Hydrogen in a spherical cavity with a screening cloud: local-energy bounds

In atomic units, H = −½∇² − 1/r + 0.75 − 0.0625r² acts in the 3D continuum region r < 2, with ψ = 0 at r = 2. The terms after the first two are the potential of a uniform cloud of charge −1 that fills the ball. Bound E, the second level with ℓ = 0, from both sides. Levels are counted within that sector.

Bounds, including intermediate ones, are rounded outwards (lower ones down, upper ones up). Gaps and shortfalls come from the printed numbers.

The terms 0.75 − 0.0625r² are at least 0.5. Removing the wall at r = 2 lowers every level, to the Coulomb level n = 2, so E ≥ −1²/(2·2²) + 0.5 = 0.3750. A share 0.32 of the kinetic energy holds −1/r above its level n = 1, −0.5/0.32. The other 0.68 sees the empty cavity, whose second level exceeds 4.934, so E ≥ 0.68·4.934 − 0.5/0.32 + 0.5 ≥ 2.292. The tangent 1/r ≤ (1/8)/r² + 2 turns the empty cavity's Bessel order 1/2 into 0. That function's second positive zero exceeds 5.52, so E ≥ 5.52²/8 − 2 + 0.5 ≥ 2.308.

Put r = 2x and write the radial function as f(x). On 0 < x < 1,
  Hf = [−x f″ − 2f′ − (4 − 6x + 2x³)f]/(8x).
The boundary condition is f(1) = 0. Any such f with one simple node and a bounded local energy e = Hf/f is the second eigenfunction of H − e, with eigenvalue 0, so E lies between the extremes of e. The node is put at x = 9/20. For e to stay finite, f needs f′(0) = −2f(0) (the cusp), f″(1) = −2f′(1) and f″(9/20) = −(40/9)f′(9/20).

The simplest choice is f = 61965 − 123930x − 247284x² + 659477x³ − 432468x⁴ + 82240x⁵ = (1 − x)(9 − 20x)(6885 + 8415x − 15661x² + 4112x³). Then e = (130623 − 5113x − 62092x² + 3921x³ + 15661x⁴ − 4112x⁵)/(27540 + 33660x − 62644x² + 16448x³), which is least near x = 0.48 and greatest at x = 1, so 3.70 ≤ E ≤ 5.26.

Degree 8 allows:
  f = (1 − x)(9 − 20x)(2997 + 3663x − 3790x² − 5042x³ + 3265x⁴ + 1330x⁵ − 850x⁶) = 26973 − 53946x − 80397x² + 137792x³ + 99803x⁴ − 183555x⁵ + 19080x⁶ + 51250x⁷ − 17000x⁸,
  f′ = −53946 − 160794x + 413376x² + 399212x³ − 917775x⁴ + 114480x⁵ + 358750x⁶ − 136000x⁷,
  f″ = −160794 + 826752x + 1197636x² − 3671100x³ + 572400x⁴ + 2152500x⁵ − 952000x⁶,
  8x·Hf = 860004x − 1655592x² − 3083556x³ + 6042082x⁴ + 692472x⁵ − 4323234x⁶ + 933874x⁷ + 742610x⁸ − 140160x⁹ − 102500x¹⁰ + 34000x¹¹,
  e = (47778 + 61974x − 77788x² − 52699x³ + 41525x⁴ + 10732x⁵ − 5815x⁶ − 1330x⁷ + 850x⁸)/(11988 + 14652x − 15160x² − 20168x³ + 13060x⁴ + 5320x⁵ − 3400x⁶).
Expand both polynomials in x^j(1 − x)^(8 − j):
j | numerator | denominator | ratio
0 | 47778 | 11988 | 3.9855
1 | 444198 | 110556 | 4.0179
2 | 1693814 | 423068 | 4.0036
3 | 3457595 | 867892 | 3.9839
4 | 4124760 | 1036800 | 3.9784
5 | 2938740 | 736828 | 3.9884
6 | 1220959 | 305196 | 4.0006
7 | 271155 | 68068 | 3.9836
8 | 25227 | 6292 | 4.0094
The denominators are positive, so f has no other zero and e is a weighted mean of the ratios. Rows 4 and 1, rounded outwards, prove 3.9783 ≤ E ≤ 4.0179. Subdivision sharpens that to 3.9854 ≤ E ≤ 4.0094, with e least at x = 0.

The next level in the sector is Δ ≈ 5.99 higher. Polynomials that share a numerical solution's node, near x = 0.4502, are fitted to flatten e about its energy. Checked exactly, they give:
degree | lower | upper | gap/Δ | seconds
7 | 3.963 | 4.023 | 0.010 | 0.03
9 | 3.9936 | 3.9950 | 2.3e-4 | 0.02
11 | 3.994367 | 3.994381 | 2.3e-6 | 0.03
13 | 3.994373936 | 3.994374010 | 1.2e-8 | 0.05

At E ≈ 3.994 the eigenfunction's series begins 1 − 2x − 2.99x² + 5.32x³ + 2.72x⁴ − 4.83x⁵, and f/26973 begins 1 − 2x − 2.98x² + 5.11x³ + 3.70x⁴ − 6.81x⁵. The printed f of degree 8 has ⟨r⟩ ≈ 1.020, against 1.019 for the eigenfunction (both uncertified). Its bounds are 0.0040 Δ apart, while its mean energy is only 3.7e-7 Δ below E (from unrounded values). With the node held at 9/20, the fit of degree 13 gives only 3.989 ≤ E ≤ 4.001, a gap of 0.0020 Δ. The comparison bounds fall short of the best upper bound by 0.60 Δ (free atom), 0.28 Δ (shared kinetic energy) and 0.28 Δ (inverse-square tangent).

Local-energy bounds on the same level with ∂ψ/∂r = −σψ at r = 2:
σ | lower | upper
0 | 1.6740 | 1.6741
0.5 | 1.9577 | 1.9578
5 | 3.2559 | 3.2560
∞ (ψ = 0) | 3.9943 | 3.9944